Diffusion coefficient of an exclusion process with neighbour-dependent hopping

Each site of an infinite chain is empty (0) or holds a particle (1). Strings of adjacent sites change at these rates:
0100 ⇌ 0010: 10 both ways
0101 ⇌ 0011: 1 both ways
1100 ⇌ 1010: 4 both ways
1101 ⇌ 1011: 10 both ways
In equilibrium the sites are independent, and 0, 1 have probabilities 2/3, 1/3. Particles are conserved, so there is no gap: if nothing else is conserved, hydrodynamics predicts that a wave of small wave number k relaxes at the rate Dk². Bound the Green–Kubo coefficient D.

Bounds are rounded outwards (lower ones down, upper ones up). Percentages come from the printed bounds, and the one after “at least” is rounded down.

The density is 1/3, and the particle number's variance per site is χ = 2/9. By the Varadhan–Spohn formula, Dχ is the infimum of ΣPc(d + δG)². The sum is over the forward moves, of probability P, rate c and particle displacement d, and δG is the change in any weighted count G of local patterns. G = 0 gives Dχ ≤ (8/81)(10) + (4/81) + (4/81)(4) + (2/81)(10) = 40/27, so D ≤ 20/3.

Upper bounds. Let N count a pattern, with * for any site. Scaling one count optimally removes b²/A, where b = ΣPc·d·δG and A = ΣPc·δG². For G = N(1*11) − N(11*1), the flux Pc splits by (d, δG) as (1, −1): 800/6561, (1, 0): 2120/2187, (1, 1): 80/243, (1, 2): 400/6561. The best distinct gains from a pattern of up to 4 sites that contains no 0, alone or less its mirror image:
G | b | A | D ≤
N(11) | −4/27 | 20/81 | 6.267
N(1*1) | 4/27 | 220/243 | 6.558
N(111) | −4/81 | 140/729 | 6.610
N(1*11) | 40/243 | 248/729 | 6.309
N(11*1) | −40/243 | 232/729 | 6.284
N(1*11) − N(11*1) | 80/243 | 1520/2187 | 5.965
Together, N(1*11) − N(11*1) and N(11) have A = [[1520,144], [144,540]]/2187 and b = (80/243, −4/27). The weights −A⁻¹b = (−252/463, 345/463) remove b·A⁻¹b, and give D ≤ 5.364.

Lower bounds. Take other reversible rates a, of either sign, on the same moves, such that forward minus backward rates in a window equal h(window less its last site) − h(window less its first). Then ΣPa·δG = 0 for every G, and Cauchy–Schwarz gives Dχ ≥ (ΣPad)²/Σ(Pa²/c).
With each rule padded to 4 sites, take a = 8 for 0100→0010, 3 for 0101→0011, 3 for 1100→1010, −2 for 1101→1011. Then h = 8[*1*] − 5[*11] + 5[1*1] − 5[11*], where brackets test a pattern. So Dχ ≥ (28/27)²/(97/81), and D ≥ 392/97.
With each rule padded to 6 sites, take a = 11 for 001000→000100, 9 for 001001→000101, 9 for 101000→100100, 7 for 101001→100101, 3 for 001010→000110, 5 for 001011→000111, 1 for 101010→100110, 3 for 101011→100111, 3 for 011000→010100, 1 for 011001→010101, 5 for 111000→110100, 3 for 111001→110101, −1 for 011010→010110, 1 for 011011→010111, 1 for 111010→110110, 3 for 111011→110111. Then h = 11[**1**] − 2[**1*1] − 8[**11*] + 4[**111] + 2[*1**1] + 6[*1*1*] − 4[*1*11] − 8[*11**] + 4[*111*] + 2[1**1*] − 2[1*1**] − 4[11*1*] + 4[111**]. So Dχ ≥ (34/27)²/(1174/729), and D ≥ 4.431.

Optimizing over all patterns, or all such rates, within a window:
sites | independent choices of a | D ≥ | D ≤ | seconds
2 | – | – | 6.267 | <0.01
3 | – | – | 6.267 | <0.01
4 | 2 | 4.042 | 5.354 | <0.01
5 | – | – | 5.203 | 0.08
6 | 4 | 4.435 | 5.091 | 0.03
7 | – | – | 5.051 | 0.1
8 | 10 | 4.742 | 5.027 | 0.7
10 | 32 | 4.858 | – | 1

So 4.858 ≤ D ≤ 5.027, a width of 3.4% of the upper bound. The uncorrelated estimate G = 0 is too high by at least 32%. With the same rates at other densities (a on 8 sites, G on 7):
density | bound from G = 0 | D ≥ | D ≤
1/19 | 9.253 | 9.104 | 9.112
1/7 | 8.164 | 7.555 | 7.611
3/5 | 6.400 | 4.123 | 4.523
9/11 | 7.769 | 6.904 | 6.998